Stability against breakup of an exciton on a neutral donor with hole mass 1 and electron masses 2 and 1.5 in a plane

Four point charges move in a continuous plane, with H = Σ pᵢ²/2mᵢ + Σᵢ<ⱼ qᵢqⱼ/rᵢⱼ and ħ = 1. Particles 1 to 4 have charges +1, −1, −1, +1 and masses ∞, 2, 1.5, 1. E is the bottom of the spectrum. Labels such as 12 name groups of particles. Is there a bound state, and by how much?

All bounds are rounded outwards (lower ones down, upper ones up), with T and the required −V rounded up. Percentages come from the printed numbers and, except the first trial function's, are rounded down.

By the HVZ theorem the continuum starts at the lowest breakup into two fragments. A trial energy proves binding only against lower bounds on those. A fragment with no attraction counts as 0, and a pair with attraction −g/r and ν = 1/mᵢ + 1/mⱼ has −2g²/ν. Triples are bounded below by a verified local energy (Barta) or by their pairs. Upper bounds come from Gaussians or from their own breakups. Rounded outwards:
12: g = 1, ν = 0.5, energy −4
13: g = 1, ν = 2/3, energy −3
24: g = 1, ν = 1.5, energy [−1.3334, −1.3333]
34: g = 1, ν = 5/3, energy −1.2
123: [−4.1166, −4.0878], at least 2.1% below its pair 12
124: [−4.0089, −4.0000], not shown to be below its pair 12
134: [−3.0078, −3.0000], not shown to be below its pair 13
234: [−1.4554, −1.4442], at least 8.3% below its pair 24

The breakups are:
fragments | their charges | energy
12 + 34 | 0, 0 | −5.2
13 + 24 | 0, 0 | [−4.3334, −4.3333]
123 + 4 | −1, +1 | [−4.1166, −4.0878]
124 + 3 | +1, −1 | [−4.0089, −4.0000]
134 + 2 | +1, −1 | [−3.0078, −3.0000]
234 + 1 | −1, +1 | [−1.4554, −1.4442]
14 + 23 | +2, −2 | 0
The lowest is 12 + 34.

A first trial function is exp(−Σ aᵢⱼrᵢⱼ²), with a₁₂ = 6.3, a₁₃ = 0.024, a₂₄ = 0.0048, a₃₄ = 0.56 and the rest zero. Its kinetic energy is Σaν ≈ (6.3 × 0.5 + 0.024 × 2/3 + 0.0048 × 1.5 + 0.56 × 5/3) ≈ 4.11. Each ⟨1/r⟩ is √(2π/Ω), where Ω is the pair's resistance in a network of conductances aᵢⱼ: Ω₁₂ = 0.1586, Ω₁₃ = 34.78, Ω₁₄ = 35.96, Ω₂₃ = 34.88, Ω₂₄ = 36.06, Ω₃₄ = 1.773. The potential energy is −6.294 − 0.4250 + 0.4180 + 0.4244 − 0.4174 − 1.883 ≈ −8.18. The total, about −4.07, is 22% short of −5.2000.

Sums of such Gaussians, with every aᵢⱼ locally optimized as a random search adds terms, under a growing cap on their widths, give in ball arithmetic the upper bounds U. Margins are relative, and rounded down.
Gaussians | U | margin below −5.2000 | seconds
1 | −4.07 | −21.8% | 0.05
3 | −4.92 | −5.39% | 0.2
8 | −5.15 | −0.962% | 0.5
20 | −5.3375 | 2.64% | 1.0
60 | −5.3946 | 3.74% | 2.3
200 | −5.4015 | 3.87% | 8.5

U first passes −5.2000 with 20 Gaussians. The system is bound, by at least 0.201. A separate splitting of H into triples gives E ≥ −6.160, so the binding energy is at most 0.960.

In the last trial state (⟨1/r⟩ is rounded so as to raise the energy, and ⟨r⟩ is uncertified):
pairs | qᵢqⱼ | ⟨1/r⟩ | ⟨r⟩ | ⟨r⟩ of the pair alone
12 | −1 | 7.0382 | 0.306 | 0.250
13 | −1 | 3.2129 | 0.740 | 0.333
14 | +1 | 1.6568 | 0.980 | –
23 | +1 | 2.0006 | 0.856 | –
24 | −1 | 1.8940 | 0.988 | 0.750
34 | −1 | 2.3150 | 0.831 | 0.833
Its potential energy is thus V ≤ −10.802, and its kinetic energy is found to be T ≤ 6.5592/m₂ + 1.8940/m₃ + 0.85935/m₄. For other masses the same state, best dilated, gives E ≤ −V²/(4T). That proves binding if it's below each breakup whose fragments don't have opposite charges, since a 1/r tail binds any that do. For example:
change | T | E ≤ | those breakups ≥ | verdict
m₂ × 0.5 | 8.6813 | −3.360 | −4.000 (13 + 24) | undecided
m₂ × 0.9 | 5.7661 | −5.059 | −4.800 (12 + 34) | bound
m₂ × 1.1 | 5.1035 | −5.715 | −5.600 (12 + 34) | bound
m₂ × 2 | 3.7619 | −7.754 | −9.200 (12 + 34) | undecided
m₃ × 0.5 | 6.6643 | −4.377 | −4.858 (12 + 34) | undecided
m₃ × 0.9 | 5.5420 | −5.263 | −5.149 (12 + 34) | bound
m₃ × 1.1 | 5.2869 | −5.517 | −5.246 (12 + 34) | bound
m₃ × 2 | 4.7703 | −6.115 | −7.334 (13 + 24) | undecided
m₄ × 0.5 | 6.2610 | −4.659 | −4.750 (12 + 34) | undecided
m₄ × 0.9 | 5.4971 | −5.306 | −5.125 (12 + 34) | bound
m₄ × 1.1 | 5.3235 | −5.479 | −5.270 (12 + 34) | bound
m₄ × 2 | 4.9720 | −5.867 | −5.715 (12 + 34) | bound
At the original masses it's enough that −V ≥ 10.600 > √(4 × 5.4017 × 5.2000). The repulsions add up to at most 3.658 and can only raise thresholds, so they could all be 5.5% stronger.